Ranking 4 shapes of H₆⁵⁺

Shape I: Sites 1–6 are fixed in the xy plane at (0,1), (1,0), (1,1), (2,1), (2,2) and (3,1), in units of 2.2.
Shape II: Sites 1–6 are fixed in the xy plane at (0,0), (1,0), (1,1), (2,0), (2,1) and (3,1), in units of 2.2.
Shape III: Sites 1–6 are fixed in the xy plane at (0,1), (1,1), (2,0), (2,1), (3,1) and (4,1), in units of 2.2.
Shape IV: Sites 1–6 are fixed in the xy plane at (0,0), (0,1), (1,1), (2,0), (2,1) and (3,1), in units of 2.2.
Each site holds a proton. An electron in ℝ³ has H = −½Δ − Σ Zᵢ/rᵢ in atomic units, Zᵢ being the 6 charges and rᵢ its distances to them. How do I, II, III and IV rank by the ground energy E, and by E + U with the nuclear repulsion U?

Bounds are rounded outwards (lower ones down, upper ones up). Differences and the percentage come from the printed bounds.

First, each one's point group, its repulsion, and the upper bound from an atomic orbital exp(−Zᵢrᵢ) on the best site:
I (C₂h): U = 5/2.2 + 4/√9.68 + 2/4.4 + 3/√24.2 + 1/6.6 is in [4.7742, 4.7743]. Site 3 feels the potential 3/2.2 + 1/3.11 + 1/4.4 ≈ 1.91, and gives E ≤ −2.35.
II (C₂h): U = 6/2.2 + 4/√9.68 + 2/4.4 + 2/√24.2 + 1/√48.4 is in [5.0177, 5.0178]. Site 2 feels the potential 3/2.2 + 1/3.11 + 1/4.92 ≈ 1.89, and gives E ≤ −2.33.
III (C₂v): U = 5/2.2 + 2/√9.68 + 3/4.4 + 2/√24.2 + 2/6.6 + 1/8.8 is in [4.4205, 4.4206]. Site 4 feels the potential 3/2.2 + 2/4.4 ≈ 1.82, and gives E ≤ −2.26.
IV (Cs): U = 5/2.2 + 3/√9.68 + 3/4.4 + 2/√24.2 + 1/6.6 + 1/√48.4 is in [4.6205, 4.6206]. Site 5 feels the potential 3/2.2 + 1/4.4 + 1/4.92 ≈ 1.79, and gives E ≤ −2.24.

By Lieb's monotonicity theorem, E can't fall if none of the 15 distances shrinks.
E(II) ≤ E(IV): going from one to the other stretches R₂₄ from 2.2 to 4.92, R₂₅ from 3.11 to 4.4 and R₂₆ from 4.92 to 6.6.

Write E = −k²/2. Relative to −½Δ + k²/2, each k/rᵢ has the eigenvalue 1/n on the nth shell of Sturmians (hydrogen orbitals with exponent k) about its site. Raising these to 1/(N+1) past shell N can only strengthen the attraction, and dropping them only weaken it, so finite matrices enclose E (Birman–Schwinger). The table has these enclosures, and how many of the 6 pairs they order.
N | I | II | III | IV | by E | by E+U | time
2 | [−3.65, −1.45] | [−3.66, −1.55] | [−3.64, −1.37] | [−3.64, −1.39] | 0 | 0 | 50 ms
4 | [−2.64, −2.19] | [−2.72, −2.29] | [−2.57, −1.99] | [−2.57, −2.04] | 0 | 0 | 50 ms
6 | [−2.543, −2.450] | [−2.624, −2.531] | [−2.43, −2.24] | [−2.45, −2.31] | 3 | 4 | 0.1 s
8 | [−2.527, −2.497] | [−2.609, −2.580] | [−2.396, −2.349] | [−2.421, −2.382] | 5 | 6 | 0.4 s
10 | [−2.522, −2.507] | [−2.605, −2.590] | [−2.389, −2.368] | [−2.414, −2.396] | 6 | 6 | 1.4 s

With the best bounds above, the differences in E are I − II in [0.068, 0.098], IV − I in [0.093, 0.126] and III − IV in [0.007, 0.046]. So II < I < IV < III. The widest enclosure is 10% of the least difference between II and III, 0.201. The single orbitals wrongly put I below II and III below IV. The differences in E + U are IV − III in [0.153, 0.194], I − IV in [0.027, 0.061] and II − I in [0.145, 0.176]. So III < IV < I < II.